An electron and a repulsive charge in a disc with a magnetic field: hypervirial bounds

In effective atomic units, H = ½(−i∇ + A)² + 1/r acts in the 2D continuum region r < 8, with ψ = 0 at r = 8. The vector potential A_φ = 0.05r describes a uniform field B = 0.1. States go as e^(imφ). Use moments of the density to locate E, the lowest level with m = 1, and its force on the wall at r = R = 8, meaning −∂E/∂R at fixed potential. Levels are counted within that sector.

Bounds, including intermediate ones, are rounded outwards (lower ones down, upper ones up), and the e at which the search starts is rounded down. Gaps come from the printed numbers.

Here ½(m/r + A_φ)² = 0.5/r² + 0.05 + 0.00125r². With r = 8x and e = 128E, u = √r × (radial function) obeys −u″ + Qu = eu, where Q = (3/4)/x² + 16/x + 32/5 + (256/25)x². Let ∫u² dx = 1 and w = u′(1)². For g(0) = 0, the commutator with g∂ + ∂g gives ⟨Dg⟩ = g(1)w, where Dg = ½g‴ + 2(e − Q)g′ − Q′g. So
  g = x: w = 2e − 16⟨1/x⟩ − 64/5 − (1024/25)⟨x²⟩
  g = x²: w = 4e⟨x⟩ − (3/2)⟨1/x⟩ − 48 − (128/5)⟨x⟩ − (1536/25)⟨x³⟩
  g = x³: w = 6e⟨x²⟩ − 80⟨x⟩ − (192/5)⟨x²⟩ − (2048/25)⟨x⁴⟩
  g = x⁴: w = 8e⟨x³⟩ + (15/2)⟨x⟩ − 112⟨x²⟩ − (256/5)⟨x³⟩ − (512/5)⟨x⁵⟩
  g = x⁵: w = 10e⟨x⁴⟩ + 24⟨x²⟩ − 144⟨x³⟩ − 64⟨x⁴⟩ − (3072/25)⟨x⁶⟩
  g = x⁶: w = 12e⟨x⁵⟩ + (105/2)⟨x³⟩ − 176⟨x⁴⟩ − (384/5)⟨x⁵⟩ − (3584/25)⟨x⁷⟩
  g = x⁷: w = 14e⟨x⁶⟩ + 96⟨x⁴⟩ − 208⟨x⁵⟩ − (448/5)⟨x⁶⟩ − (4096/25)⟨x⁸⟩
  g = x⁸: w = 16e⟨x⁷⟩ + (315/2)⟨x⁵⟩ − 240⟨x⁶⟩ − (512/5)⟨x⁷⟩ − (4608/25)⟨x⁹⟩
If Dg > 0 inside and g(1) ≤ 0, the two sides have opposite signs, so no level has that e. Dg is linear in e, so checking two energies excludes all between. The windows below are placed knowing the levels, from local-energy bounds.

Since 1/r + 0.05 + 0.00125r² ≥ 0.253, and the lowest level without it is at least 0.1147, E ≥ 0.3677. The search therefore starts at e = 47.

g = 9x − 96x² + 463x³ − 1181x⁴ + 1540x⁵ − 970x⁶ + 235x⁷ has g(1) = 0 and
  x·Dg = e(18x − 384x² + 2778x³ − 9448x⁴ + 15400x⁵ − 11640x⁶ + 3290x⁷) + (22464/5)x − (434399/10)x² + (3777104/25)x³ − (5157989/25)x⁴ + (1419776/25)x⁵ + (732752/5)x⁶ − (1051456/5)x⁷ + (695296/5)x⁸ − (192512/5)x⁹.
At e = 47 that is (26694/5)x − (614879/10)x² + (7041254/25)x³ − (16259389/25)x⁴ + (19514776/25)x⁵ − (2002648/5)x⁶ − (278306/5)x⁷ + (695296/5)x⁸ − (192512/5)x⁹, which stays above 5.1x on 0 < x < 1, coming closest near x = 0.87.
At e = 50 that is (26964/5)x − (626399/10)x² + (7249604/25)x³ − (16967989/25)x⁴ + (20669776/25)x⁵ − (2177248/5)x⁶ − (228956/5)x⁷ + (695296/5)x⁸ − (192512/5)x⁹, which stays above 0.029x on 0 < x < 1, coming closest near x = 0.62.
This excludes 47 ≤ e ≤ 50.

g = 9x − 96x² + 472x³ − 1188x⁴ + 1363x⁵ − 502x⁶ − 188x⁷ + 130x⁸ has g(1) = 0 and
  x·Dg = e(18x − 384x² + 2832x³ − 9504x⁴ + 13630x⁵ − 6024x⁶ − 2632x⁷ + 2080x⁸) + (22464/5)x − (221062/5)x² + (3681864/25)x³ − (3897579/25)x⁴ − (1389856/25)x⁵ + (1098919/5)x⁶ − (4546016/25)x⁷ + (1466368/25)x⁸ + (770048/25)x⁹ − (119808/5)x¹⁰.
At e = 50 that is (26964/5)x − (317062/5)x² + (7221864/25)x³ − (15777579/25)x⁴ + (15647644/25)x⁵ − (407081/5)x⁶ − (7836016/25)x⁷ + (4066368/25)x⁸ + (770048/25)x⁹ − (119808/5)x¹⁰, which stays above 2.5x on 0 < x < 1, coming closest near x = 0.85.
At e = 51 that is (27054/5)x − (318982/5)x² + (7292664/25)x³ − (16015179/25)x⁴ + (15988394/25)x⁵ − (437201/5)x⁶ − (7901816/25)x⁷ + (4118368/25)x⁸ + (770048/25)x⁹ − (119808/5)x¹⁰, which stays above 0.071x on 0 < x < 1, coming closest near x = 0.63.
This excludes 50 ≤ e ≤ 51.

g = 4x − 68x² + 500x³ − 2057x⁴ + 4589x⁵ − 5457x⁶ + 3256x⁷ − 767x⁸ has g(1) = 0 and
  x·Dg = e(8x − 272x² + 3000x³ − 16456x⁴ + 45890x⁵ − 65484x⁶ + 45584x⁷ − 12272x⁸) + 38 + (16064/5)x − (536867/10)x² + (8028904/25)x³ − (41890609/50)x⁴ + 938352x⁵ − (1683161/10)x⁶ − (16788848/25)x⁷ + (21521408/25)x⁸ − (13336576/25)x⁹ + (3534336/25)x¹⁰.
At e = 61 that is 38 + (18504/5)x − (702787/10)x² + (12603904/25)x³ − (92081409/50)x⁴ + 3737642x⁵ − (41628401/10)x⁶ + (52726752/25)x⁷ + (2806608/25)x⁸ − (13336576/25)x⁹ + (3534336/25)x¹⁰, which stays above 2.7 on 0 < x < 1, coming closest near x = 0.56.
At e = 76 that is 38 + (19104/5)x − (743587/10)x² + (13728904/25)x³ − (104423409/50)x⁴ + 4425992x⁵ − (51451001/10)x⁶ + (69820752/25)x⁷ − (1795392/25)x⁸ − (13336576/25)x⁹ + (3534336/25)x¹⁰, which stays above 0.97 on 0 < x < 1, coming closest near x = 0.22.
This excludes 61 ≤ e ≤ 76.

Local-energy bounds show that the lowest level is the only one between e = 51 and 61, with the next Δ ≈ 43.3 higher. For each degree of g, linear programs extend chains of excluded windows inwards from those two values until the steps become small, each aimed part of the way to the known level and checked exactly. On what is left, any g with g(1) = 1 puts w between the extremes of Dg.
degree | new windows | e ≥ | e ≤ | gap/Δ | w ≥ | w ≤ | seconds
4 | 0 | 51 | 61 | 0.23 | 2 | 65 | 0.06
6 | 0 | 51 | 61 | 0.23 | 6 | 64 | 0.07
8 | 5 | 51.4 | 55.9 | 0.10 | 39 | 55 | 0.2
10 | 12 | 54.62 | 54.84 | 0.0051 | 51.38 | 52.38 | 0.4
12 | 11 | 54.676 | 54.735 | 0.0014 | 51.98 | 52.23 | 0.5
14 | 16 | 54.7157 | 54.7249 | 2.1e-4 | 52.143 | 52.208 | 0.8
16 | 7 | 54.7195 | 54.7248 | 1.2e-4 | 52.177 | 52.208 | 0.6
The best of these give 0.427496 ≤ E ≤ 0.427538, and the force w/(2R³) = w/1024 lies between 0.050954 and 0.050985.

The eigenfunction has e ≈ 54.72, ⟨1/x⟩ ≈ 1.734, ⟨x⟩ ≈ 0.6208 and ⟨x²⟩ ≈ 0.4076 (uncertified), so the first relation reads w ≈ 109.44 − 27.74 − 12.80 − 16.70 ≈ 52.2.